The anatomy of a DQG certificate for PF₂⁺ with F1–P–F2 at 150°, (6e, 6o)

The model geometry is C2v, with these bond lengths in Å: each P–F 1.53. Angle: F1–P–F2 102°. From there the angle F1–P–F2 is set to 150°. H is the Coulomb Hamiltonian of 6 electrons in the 6 natural orbitals of a ¹A₁ CASSCF/cc-pVDZ solution, with 13 inner orbitals (7 a₁, 2 b₁, 4 b₂) kept full. This finite model is defined by its integrals in double precision, and its lower bounds say nothing about the continuum.

Orbitals (C2v labels; main atomic weights; outer means beyond the valence shells):
1 (a₂): nonbonding π; F 2p 99%
2 (a₁): in-plane π(P–F); F 2p 70%, P 3p 23%
3 (b₂): σ(P–F); F 2p 89%, P 3p 8%
4 (a₁): in-plane π*(P–F); P 3p 56%, F 2p 19%, non-valence 16%
5 (b₂): partly outer
6 (b₁): π*(P–F); P 3p 65%, F 2p 12%, non-valence 23%

The determinant Φ with occupations |222000⟩ lies at −539.2200 hartree. E is H's lowest singlet eigenvalue, in millihartree (mEh) from there, and −E will be called the correlation energy. Which spin and symmetry blocks of the D, Q and G conditions carry the lower bound, and which squares hold its slack?

Energy bounds are rounded outwards (lower ones down, upper ones up). The gaps and percentages that follow come from the printed numbers, except the channels' shares in Φ and Ψ, which are rounded to add up to 100%.

⟨H⟩ is linear in the one- and two-electron density matrices (the moments), so its minimum under conditions that every state obeys is a lower bound, here certified in interval arithmetic. The minimizing moments are called the optimum. With annihilators a, occupations n = a†a and their total N, ⟨B†B⟩ ≥ 0 for any linear combination B of monomials aa (D), a†a† (Q) or a†a (G). For aaa (T1) or a†aa (T2), the three-electron terms cancel in ⟨B†B + BB†⟩ ≥ 0. T2′ is ⟨B†B + CC†⟩ ≥ 0, where C is of type a†aa and B adds single annihilators to it. The moments are spin-invariant, and obey the sum rules ⟨X(N − 6)⟩ = ⟨XS_z⟩ = 0 for X = 1 or a†a. So the 6 electrons form 6 singlet and 9 triplet pairs, as do the 6 holes. The singlet operators are P(p,q) = (a_p↑a_q↓ + a_q↑a_p↓)/√2, P(p,p) = a_p↑a_p↓ and C(p,q) = (a†_p↑a_q↑ + a†_p↓a_q↓)/√2, and the triplets are represented by R(p,q) = a_p↑a_q↑ and M(p,q) = a†_p↑a_q↓. Each condition thus splits into a singlet and a triplet channel, which are matrices with a row for each operator.

Full CI (52 ¹A₁ functions) gives a state Ψ with the leading weights |222000⟩ 0.969, |211110⟩ 0.0081, |121101⟩ 0.0064, |202200⟩ 0.0044, |220200⟩ 0.0036, |112011⟩ 0.0028 and occupations 1.985, 1.978, 1.975, 0.031, 0.016, 0.015. Ψ proves E ≤ −67.0150 and is numerically exact, so a lower bound's gap to that is its own slack. DQG gives E ≥ −69.49 in 0.04 s, a gap of 2.475 mEh, or 3.7% of the correlation energy.

The multipliers found write H − L = Σ w B†B, with L the bound and w ≥ 0 in mEh, up to the sum rules and the spin average. So in Φ the squares add up to −L = 69.49 mEh. These are the largest, with the leading terms of each normalized B (all such details are uncertified).
block | terms of B that annihilate Φ | its other terms | w | ⟨B†B⟩ in Φ | product
G singlet B₂ | 0.50 C(3,4) − 0.50 C(2,5) + 0.41 C(1,6) + … | 0.09 C(6,1) + 0.08 C(4,3) − 0.06 C(5,2) | 1778 | 0.019 | 33.8
G singlet A₁ | 0.73 C(3,5) − 0.66 C(2,4) + … | −0.08 C(4,2) + 0.07 C(5,3) + 0.02 C(1,1) − 0.02 C(2,2) | 1170 | 0.011 | 12.9
G triplet B₂ | 0.70 M(1,6) − 0.53 M(2,5) + 0.42 M(3,4) + … | −0.06 M(4,3) − 0.05 M(6,1) + 0.05 M(5,2) | 580 | 0.0080 | 4.64
G triplet A₁ | 0.76 M(3,5) − 0.61 M(2,4) − 0.13 M(1,1) + … | 0.08 M(4,2) − 0.06 M(5,3) | 436 | 0.0096 | 4.19
That is 80% of the sum.

In Ψ they add up to the gap, and the bound would be exact if every B annihilated Ψ. These are the largest there.
block | terms of B that annihilate Φ | its other terms | w | ⟨B†B⟩ in Ψ | product
G singlet A₂ | 0.62 C(6,5) − 0.51 C(1,2) + 0.46 C(1,4) + … | none above 0.01 | 243 | 0.0016 | 0.389
G singlet B₂ | 0.50 C(3,4) − 0.50 C(2,5) + 0.41 C(1,6) + … | 0.09 C(6,1) + 0.08 C(4,3) − 0.06 C(5,2) | 1778 | 0.00017 | 0.302
G singlet A₁ | 0.73 C(3,5) − 0.66 C(2,4) + … | −0.08 C(4,2) + 0.07 C(5,3) + 0.02 C(1,1) − 0.02 C(2,2) | 1170 | 0.00023 | 0.269
G singlet B₁ | 0.69 C(4,6) + 0.55 C(3,1) − 0.29 C(1,3) + … | none above 0.01 | 140 | 0.0015 | 0.210
That is 47% of the sum.

Each channel's share of those two sums, over all its squares before rounding, and the bound without it:
channel | rows | in Φ | in Ψ | E ≥ without it | factor on the gap
D singlet | 21 | 5% | 3% | −70.46 | ×1.39
D triplet | 15 | < 1% | 6% | −69.74 | ×1.10
Q singlet | 21 | 9% | 7% | −70.54 | ×1.42
Q triplet | 15 | < 1% | 4% | −69.51 | ×1.01
G singlet | 36 | 71% | 70% | −213.6 | ×59.2
G triplet | 36 | 15% | 10% | −72.89 | ×2.37

Without the G singlet, the optimum violates G, for example on orbitals 1 [nonbonding π], 3 [σ(P–F)], 4 [in-plane π*(P–F)] and 6 [π*(P–F)]. Take B₁ = a†₆↑a₁↑, B₂ = a†₃↑a₄↑ and B₃ = a†₃↓a₄↓.
rounded mean of | Ψ | optimum
B₁†B₁ = n₁↑(1−n₆↑) = n₁↑ − n₁↑n₆↑ | 0.992 | 0.966
B₂†B₂ = (1−n₃↑)n₄↑ = n₄↑ − n₃↑n₄↑ | 0.009 | 0.025
B₃†B₃ = (1−n₃↓)n₄↓ = n₄↓ − n₃↓n₄↓ | 0.009 | 0.025
B₁†B₂ = a†₁↑a₆↑a†₃↑a₄↑ = −a†₁↑a†₃↑a₆↑a₄↑ | −0.036 | −0.181
B₁†B₃ = a†₁↑a₆↑a†₃↓a₄↓ = −a†₁↑a†₃↓a₆↑a₄↓ | −0.043 | −0.181
B₂†B₃ = a†₄↑a₃↑a†₃↓a₄↓ = −a†₃↓a†₄↑a₄↓a₃↑ | 0.003 | −0.002
For B = B₁ + 2B₂ + 2B₃, the last column gives ⟨B†B⟩ = 0.966 + 4×0.025 + 4×0.025 − 4×0.181 − 4×0.181 − 8×0.002 = −0.298, against 0.772 in Ψ.

Without the G triplet, the optimum violates G, for example on orbitals 1 [nonbonding π] and 6 [π*(P–F)]. Take B₁ = a†₆↑a₁↓ and B₂ = a†₁↑a₆↓.
rounded mean of | Ψ | optimum
B₁†B₁ = n₁↓(1−n₆↑) = n₁↓ − n₁↓n₆↑ | 0.988 | 0.982
B₂†B₂ = (1−n₁↑)n₆↓ = n₆↓ − n₁↑n₆↓ | 0.003 | 0.000
B₁†B₂ = a†₁↓a₆↑a†₁↑a₆↓ = −a†₁↑a†₁↓a₆↓a₆↑ | 0.053 | 0.063
In the last column B₂ has a mean square of about zero, which by Cauchy–Schwarz leaves no room for such a cross term. For B = B₁ − 10B₂, ⟨B†B⟩ = 0.982 + 100×0.000 − 20×0.063 = −0.278, against 0.228 in Ψ.

Without the Q singlet, the optimum violates Q, for example on orbitals 2 [in-plane π(P–F)] and 4 [in-plane π*(P–F)]. Take B₁ = a†₄↑a†₄↓ and B₂ = a†₂↑a†₂↓.
rounded mean of | Ψ | optimum
B₁†B₁ = (1−n₄↑)(1−n₄↓) = 1 − n₄↑ − n₄↓ + n₄↑n₄↓ | 0.9771 | 0.9763
B₂†B₂ = (1−n₂↑)(1−n₂↓) = 1 − n₂↑ − n₂↓ + n₂↑n₂↓ | 0.0056 | 0.0016
B₁†B₂ = a₄↓a₄↑a†₂↑a†₂↓ = a†₂↑a†₂↓a₄↓a₄↑ | −0.0657 | −0.0713
In the last column the cross term's size exceeds the Cauchy–Schwarz limit √(0.9763×0.0016) = 0.0395. For B = B₁ + 9B₂, ⟨B†B⟩ = 0.9763 + 81×0.0016 − 18×0.0713 = −0.1775, against 0.2481 in Ψ.

Without the D singlet, the optimum violates D, for example on orbitals 1 [nonbonding π], 5 [partly outer] and 6 [π*(P–F)]. Take B₁ = a₁↓a₁↑, B₂ = a₆↓a₆↑ and B₃ = a₅↓a₅↑.
rounded mean of | Ψ | optimum
B₁†B₁ = n₁↑n₁↓ | 0.9877 | 0.9869
B₂†B₂ = n₆↑n₆↓ | 0.0029 | 0.0029
B₃†B₃ = n₅↑n₅↓ | 0.0025 | 0.0023
B₁†B₂ = a†₁↑a†₁↓a₆↓a₆↑ | −0.0527 | −0.0551
B₁†B₃ = a†₁↑a†₁↓a₅↓a₅↑ | −0.0045 | −0.0265
B₂†B₃ = a†₆↑a†₆↓a₅↓a₅↑ | 0.0005 | −0.0011
For B = B₁ + 10B₂ + 7B₃, the last column gives ⟨B†B⟩ = 0.9869 + 100×0.0029 + 49×0.0023 − 20×0.0551 − 14×0.0265 − 140×0.0011 = −0.2374, against 0.3532 in Ψ.

Without the D triplet, the optimum violates D, for example on orbitals 4 [in-plane π*(P–F)] and 5 [partly outer]. For B = a₅↑a₄↑, B†B = n₄↑n₅↑ has the mean 0.0001 in Ψ, but −0.0004 in that optimum.

Dropping a single symmetry block of G gives these lower bounds, and factors on the gap.
symmetry | rows | singlet | triplet
A₁ | 10 | −98.9 (×12.9) | −70.04 (×1.22)
A₂ | 8 | −70.45 (×1.39) | −69.50 (×1.00)
B₁ | 8 | −70.44 (×1.38) | −69.49 (×1.00)
B₂ | 10 | −211.7 (×58.5) | −71.85 (×1.95)

Adding three-index channels to DQG, one at a time:
added | rows | E ≥ | gap closed | seconds
T1 doublet | 70 | −67.809 | 68% | 0.06
T1 quartet | 20 | −68.877 | 25% | 0.04
T2′ doublet | 222 | −67.1299 | 95% | 0.1
T2′ quartet | 90 | −67.781 | 69% | 0.06
all four | 402 | −67.1285 | 95% | 0.2